Rotational levels of ¹¹B³⁵Cl up to J = 80

For the ¹Σ⁺ state of ¹¹B³⁵Cl, let ρ = r/(1.725 Å) > 0 be the scaled bond length and z = 1 − 1/ρ. At rotational quantum number J, in cm⁻¹,

H_J = 0.6766(−d²/dρ² + J(J + 1)/ρ²) + V, V = 262700z² − 266000z³ − 73000z⁴ + 31000z⁵ + 2500000z⁶.

The constant B = 0.6766 belongs to the reduced mass 8.3732 u. V was fitted to CCSD(T)/def2-TZVPP energies from 1.49 to 2.15 Å (rms error 3 cm⁻¹ about its unrounded minimum) and made to keep a single well outside that range; the rounded numbers define H_J.

Bound the lowest eigenvalue E(J) for J ≤ 80, and the rotational constant B₀ = 0.6766⟨1/ρ²⟩ of the J = 0 state. All claims are about this model, not about experiment.

Bounds, including the coefficients of linear ones, the range of B₀'s percentage change and any figure marked "at least", are rounded outwards (lower ones down, upper ones up). Gaps and percentages come from the printed numbers.

By Sturm's theorem V ≥ 197580(z − 0.0003)² − 0.08 for all z < 1. The right side is Kratzer's potential, 197580/ρ² − 395041.5/ρ + 197461.4. Its 1/ρ² term joins the centrifugal one, leaving a Coulomb problem at any J. With g = 197580/0.6766 = 292018.918 and n = ½ + √(g + (J + ½)²),

E(J) ≥ 197580·0.9997²·(1 − g/n²) − 0.08.

At J = 0, n = 540.887979 and E ≥ 364.9; at J = 80, n = 546.850774 and E ≥ 4639.7. The curve 196000z², also under V and with its own g = 289683.713, gives a lower bound β on the next level when n is raised by 1.

Trial functions ρ^p exp(−bρ) have rational moments. For J = 0 take p = 621.76 and b = 620, so that (1243.52 − k)⟨zᵏ⁺¹⟩ = (3.52 − 2k)⟨zᵏ⟩ + k⟨zᵏ⁻¹⟩ and ⟨z⟩ = 0.00283, ⟨z²⟩ = 0.000808279, ⟨z³⟩ = 4.248×10⁻⁶, ⟨z⁴⟩ = 1.95×10⁻⁶, ⟨z⁵⟩ = 6.67×10⁻⁹ and ⟨z⁶⟩ = 7.82×10⁻⁹. The kinetic energy is 0.6766·620²/1242.52 = 209.321 and ⟨V⟩ = 212.335 − 1.130 − 0.142 + 0.0002 + 0.020. The sum ε, rounded up below, is an upper bound, and with the variance σ² Temple's lower bound is ε − σ²/(β − ε).

J | Kratzer's bound | p | b | ε | σ² | β | Temple's bound
0 | 364.9 | 621.76 | 620 | 420.41 | 224 | 1088.1 | 420.06
20 | 647.7 | 622.4 | 620 | 702.90 | 220 | 1369.5 | 702.56
40 | 1464.7 | 620.4 | 616 | 1519.97 | 218 | 2182.3 | 1519.63
60 | 2802.4 | 617.6 | 610 | 2861.42 | 215 | 3513.2 | 2861.08
80 | 4639.7 | 612.1 | 600 | 4710.34 | 214 | 5341 | 4709.99

At J = 80 the gap between the bounds, relative to the rotational energy 4290, is 1.6% with Kratzer's curve (200 ms) and 0.0082% with Temple's (60 ms, given β). Mixing in the powers ρ^(p−2) to ρ^(p+2) gives [4710.24642, 4710.24665], or 5.4×10⁻⁶% (3 ms, given β, p and b), and with ρ^(p−4) to ρ^(p+4) the gap is 2.3×10⁻⁸% (5 ms). Those nine functions give 420.316201 ≤ E(0) ≤ 420.316202, 702.804306 ≤ E(20) ≤ 702.804307, 1519.878136 ≤ E(40) ≤ 1519.878137, 2861.329774 ≤ E(60) ≤ 2861.329775 and 4710.246621 ≤ E(80) ≤ 4710.246622.

H_J is linear in λ = J(J + 1), so E is a minimum of linear functions and concave in λ. It lies above the chord from λ = 0 to 6480, and below the line given by the J = 0 trial function, whose ⟨1/ρ²⟩ is 1240²/(1243.52·1242.52). For all 81 values of J at once,

420.316 + 0.662026λ ≤ E(J) ≤ 420.41 + 0.673317λ.

At J = 40 (λ = 1640) this reads 1506.03864 ≤ E ≤ 1524.64988. The chord loses 14 there, against 55 for Kratzer's curve.

B₀ is the slope at λ = 0, so it lies between the slopes of the chords on either side. The operator is just as well defined for the unphysical λ = ±¼. Thirteen functions give E ≥ 420.14787071 at λ = −¼, E ≤ 420.31620149 at 0 and E ≥ 420.48453202 at ¼, so 0.6733221 ≤ B₀ ≤ 0.6733232. Zero-point motion thus changes the rotational constant of ¹¹B³⁵Cl by −0.4845% to −0.4843%. Dunham's first-order estimate, with ω = 2√(0.6766·262700) and a₁ = −266000/262700 − 2, is B + 3B²(1 + a₁)/ω = 0.6733220038, too low by at least 9.6×10⁻⁸.

Concavity also makes the rigid rotor E(0) + B₀λ an upper bound. Its certified excess, beside the usual centrifugal estimate (0.6766²/262700)λ², is:

J | excess | estimate
20 | [0.30717, 0.30764] | 0.307399
40 | [4.6863, 4.6882] | 4.68696
60 | [23.3453, 23.3494] | 23.34351
80 | [73.1967, 73.2040] | 73.1735

At J = 80 the estimate is too low by at least 0.023.

Gaps and ratios use the printed bounds unless stated. Intermediate decimals and uncertified values are each rounded from full precision.